Temple and Lehmann bounds for the isochrone potential in the p wave

In the continuum in three dimensions, H = −½∇² + V(r) (ħ = 1, unit mass), with V(r) = −20/(1 + √(1 + r²)). Bound the lowest level E with ℓ = 1, using N-term polynomials in r times r² e^(−1.75r) or in r² times r² e^(−0.6r²) as reduced radial functions. Errors are relative to the binding energy.

Bounds are rounded outwards (lower ones down, upper ones up), and Temple's parameter ρ is rounded down. Errors and the gap come from the printed numbers.

Temple's bound, E ≥ ⟨H⟩ − σ²/(ρ − ⟨H⟩) with σ² = ⟨H²⟩ − ⟨H⟩², follows from (H − E)(H − ρ) ≥ 0. It needs a ρ above ⟨H⟩ and no higher than the rest of this sector's spectrum. Interval arithmetic shows V + 1/r² ≥ −3.4777 + 0.17503552/sinh²(0.46r) − 5.67358848 sech²(0.46r). That Pöschl–Teller potential, a constant plus ½[α²s(s − 1)/sinh²(αr) − α²b(b + 1) sech²(αr)] with α = 0.46, s = 1.88 and b = 6.84, adds ½[−α²(b − s − 2n)²] to that constant for n nodes. It therefore has its second level at −3.4777 + ½[−(0.46·2.96)²] ≈ −4.405, so take ρ = −4.41. For reference, node counting gives −5.99721270 < E < −5.99721268. The tables give the N-term Ritz upper bound, that state's variance and Temple bound, and Lehmann's lower bound. Brackets give errors from the middle of the node count's interval.

For u = r² e^(−1.75r), Hu/u = 3.5/r − 1.53125 − 20/(1 + √(1 + r²)). ⟨1/r⟩ = 7/8 = 0.875 and ⟨1/(1 + √(1 + r²))⟩ ≈ 0.3710673, so ⟨H⟩ ≈ −5.89010. The square is 12.25/r² − 10.71875/r + 2.3447265625 − 140/(r(1 + √(1 + r²))) + 61.25/(1 + √(1 + r²)) + 400/(1 + √(1 + r²))², so ⟨H²⟩ ≈ 12.505 − 9.379 + 2.345 − 49.050 + 22.728 + 56.610 ≈ 35.759 and σ² ≈ 1.066. Temple subtracts 1.066/1.480 ≈ 0.7203.
With u normalized and ru added, the matrices of 1, H and H² are S ≈ [[1, 1.42857], [1.42857, 2.44898]], H ≈ [[−5.8901, −8.50757], [−8.50757, −13.8614]] and G ≈ [[35.7594, 50.4303], [50.4303, 79.6999]]. From the unrounded entries, Ritz's equation is λ² + 9.74797λ + 22.7020 ≈ 0. Lehmann's bound, the best Temple bound in the span, is the root below ρ of det(G − ρH − λ(H − ρS)), here λ² − 1.26209λ − 43.7830 ≈ 0.
N | Ritz | its σ² | its Temple bound | Lehmann
1 | −5.89 (1.8%) | 1.07 | −6.62 (10%) | −6.62 (10%)
2 | −5.900 (1.6%) | 0.723 | −6.39 (6.5%) | −6.016 (0.31%)
3 | −5.983 (0.24%) | 0.0590 | −6.021 (0.40%) | −6.0038 (0.11%)
4 | −5.9954 (0.030%) | 0.0517 | −6.029 (0.53%) | −6.0035 (0.10%)
6 | −5.99666 (0.0092%) | 0.0101 | −6.0031 (0.098%) | −5.9987 (0.025%)
8 | −5.9972049 (0.00013%) | 0.000477 | −5.99751 (0.0050%) | −5.99735 (0.0023%)
At N = 8 (1.6 s), the Ritz state's innermost 1% of probability carries 88% of σ², and its outermost 1% carries 2%.

For u = r² e^(−0.6r²), Hu/u = 3 − 0.72r² − 20/(1 + √(1 + r²)). ⟨r²⟩ = 25/12 ≈ 2.083333 and ⟨1/(1 + √(1 + r²))⟩ ≈ 0.3737396, so ⟨H⟩ ≈ −5.974792. The square is 9 − 4.32r² + 0.5184r⁴ − 120/(1 + √(1 + r²)) + 28.8r²/(1 + √(1 + r²)) + 400/(1 + √(1 + r²))², so ⟨H²⟩ ≈ 9.000000 − 9.000000 + 3.150000 − 44.848753 + 20.724548 + 56.750167 ≈ 35.77596 and σ² ≈ 0.07782. Temple subtracts 0.07782/1.565 ≈ 0.04973.
Adding r²u gives S ≈ [[1, 2.08333], [2.08333, 6.07639]], H ≈ [[−5.97479, −12.517], [−12.517, −33.2753]] and G ≈ [[35.776, 75.343], [75.343, 188.008]]. From the unrounded entries, Ritz's equation is λ² + 10.0374λ + 24.2707 ≈ 0. Lehmann's is λ² + 8.95211λ + 17.6447 ≈ 0.
N | Ritz | its σ² | its Temple bound | Lehmann
1 | −5.9747 (0.38%) | 0.0778 | −6.025 (0.46%) | −6.025 (0.46%)
2 | −5.976 (0.35%) | 0.0799 | −6.028 (0.51%) | −6.023 (0.43%)
3 | −5.99641 (0.013%) | 0.00600 | −6.0002 (0.050%) | −6.0001 (0.048%)
4 | −5.99641 (0.013%) | 0.00594 | −6.0002 (0.050%) | −5.9993 (0.035%)
6 | −5.9971629 (0.00083%) | 0.000583 | −5.99754 (0.0055%) | −5.99747 (0.0043%)
8 | −5.9972080 (0.000078%) | 0.0000779 | −5.997258 (0.00076%) | −5.997252 (0.00066%)
At N = 8 (1.3 s), the Ritz state's innermost 1% of probability carries 25% of σ², and its outermost 1% carries 19%. The node count's ρ = −4.36 would take Lehmann's bound to −5.997249 (0.00061%).

With ρ = −4.41, the tables give at best −5.997252 ≤ E ≤ −5.9972080, a gap of 0.00073%.